Certifying the spin gap of a C₁₈H₁₄ hydrocarbon with three hexagons in the Hubbard model

The molecule is C₁₈H₁₄, with the SMILES C=Cc1ccc2ccccc2c1-c1ccccc1. Its 18 carbons, numbered in that order, have one π orbital each, and the 20 bonds are 1–2–…–18, 3–12, 6–11 and 13–18. The Hamiltonian is H = −t Σ hᵢⱼ + U Σ nᵢ↑nᵢ↓, where hᵢⱼ = Σσ (c†ᵢσ cⱼσ + h.c.) hops along a bond. Here t = 1 and U = 2, so energies are in units of t.

For 18 π electrons in this finite lattice model, E(M) is the lowest energy with Sᶻ = M, that is, with total spin at least M. Is the ground state a singlet, and by what margin?

Bounds are rounded outwards (lower ones down, upper ones up). Gaps and percentages come from the rounded numbers.

The Hückel levels are ±2.455, ±2.055, ±1.808, ±1.414, ±1.282, ±1 (twice), ±0.791 and ±0.459, so 18 free electrons close a shell below a gap of 0.918. Atoms 1, 3, 5, 7, 9, 11, 13, 15 and 17 form one sublattice, against nine in the other, so Lieb's theorem gives S = 0, but not the size of the gap.

Free electrons have −24.53 at M = 0 and −23.61 at M = 1. With the interaction, matrix-product states of bond dimension 200 give E(0) ≤ −16.752 and E(1) ≤ −16.033.

The trial states suggest Δ = E(1) − E(0) ≈ 0.719, but a positive lower bound on Δ needs a lower bound on E(1) above −16.752. We minimize ⟨H⟩ over moments for which ⟨A†B⟩ is a positive semidefinite matrix, and verify the dual solution in interval arithmetic. The sector enters as ⟨A†Z⟩ = 0 for Z = Σnᵢ − 18 and, for M = 1, the total Sᶻ − 1. Moments are averaged over particle–hole conjugation and the symmetry (14↔18, 15↔17). Rung 0 draws A and B from 1, cᵢσ, nᵢ, nᵢ↑nᵢ↓, cᵢ↑cᵢ↓ and the spins Sᵢ, and each later rung adds a family, all together with adjoints, spin-rotated images and i ↔ j.

rung | added | moments | seconds | E(0) ≥ | E(1) ≥ | Δ ≥ | Δ ≤
0 | – | 573 and 1014 | 1.1 | −24.529 | −23.611 | −6.859 | 8.496
1 | nᵢ↓cᵢ↑ on the 18 atoms | 752 and 1381 | 1.9 | −17.446 | −16.979 | −0.227 | 1.413
2 | Sᶻᵢcⱼ↑ + S⁻ᵢcⱼ↓ on the 20 bonds | 1499 and 2946 | 14 | −17.069 | −16.492 | 0.260 | 1.036

Rung 2 is the first to prove Δ > 0, and the last bracket is 108% as wide as the expected gap. So the ground state is a singlet, and these bounds put every other spin at least 0.260 higher. The differences of each rung's two lower bounds, 0.467 and 0.577 from rung 1 on, are only estimates. At rung 1, a rotation-invariant mixture with only ⟨S²⟩ ≥ 2 has 752 moments and gives E(1) ≥ −17.446, a loss of 0.467.

Some uncertified moments at rung 2, beside the symmetry-averaged trial states', are:

moment | M = 0, optimum | M = 0, trial | M = 1, optimum | M = 1, trial
⟨Sᶻ₁⟩ | 0.000 | 0.000 | 0.180 | 0.221
⟨Sᶻ₂⟩ | 0.000 | 0.000 | 0.021 | 0.008
⟨Sᶻ₃⟩ | 0.000 | 0.000 | 0.081 | 0.109
⟨Sᶻ₄⟩ | 0.000 | 0.000 | 0.019 | −0.022
⟨Sᶻ₅⟩ | 0.000 | 0.000 | 0.107 | 0.135
⟨Sᶻ₆⟩ | 0.000 | 0.000 | 0.013 | 0.002
⟨Sᶻ₇⟩ | 0.000 | 0.000 | 0.071 | 0.063
⟨Sᶻ₈⟩ | 0.000 | 0.000 | 0.043 | 0.045
⟨h₁₂⟩ | 1.608 | 1.649 | 1.329 | 1.292
⟨h₂₃⟩ | 0.843 | 0.783 | 1.040 | 1.076
⟨h₃₄⟩ | 1.074 | 1.066 | 1.078 | 1.093
⟨h₃,₁₂⟩ | 1.110 | 1.188 | 0.812 | 0.689
⟨h₄₅⟩ | 1.353 | 1.388 | 1.265 | 1.307
⟨h₅₆⟩ | 1.032 | 1.027 | 0.968 | 0.881
⟨h₆₇⟩ | 1.073 | 1.061 | 1.105 | 1.177
⟨h₆,₁₁⟩ | 1.002 | 1.033 | 0.983 | 1.017

For other values of U the first rungs give these lower bounds on Δ.

U | E(0) ≤ | E(1) ≤ | difference | rung 1 | rung 2
1 | −20.325 | −19.494 | 0.831 | 0.457 | 0.637
4 | −11.458 | −10.995 | 0.463 | −1.318 | −0.470
8 | −6.437 | −6.235 | 0.202 | −1.688 | −0.803
16 | −3.338 | −3.241 | 0.097 | −1.141 | −0.539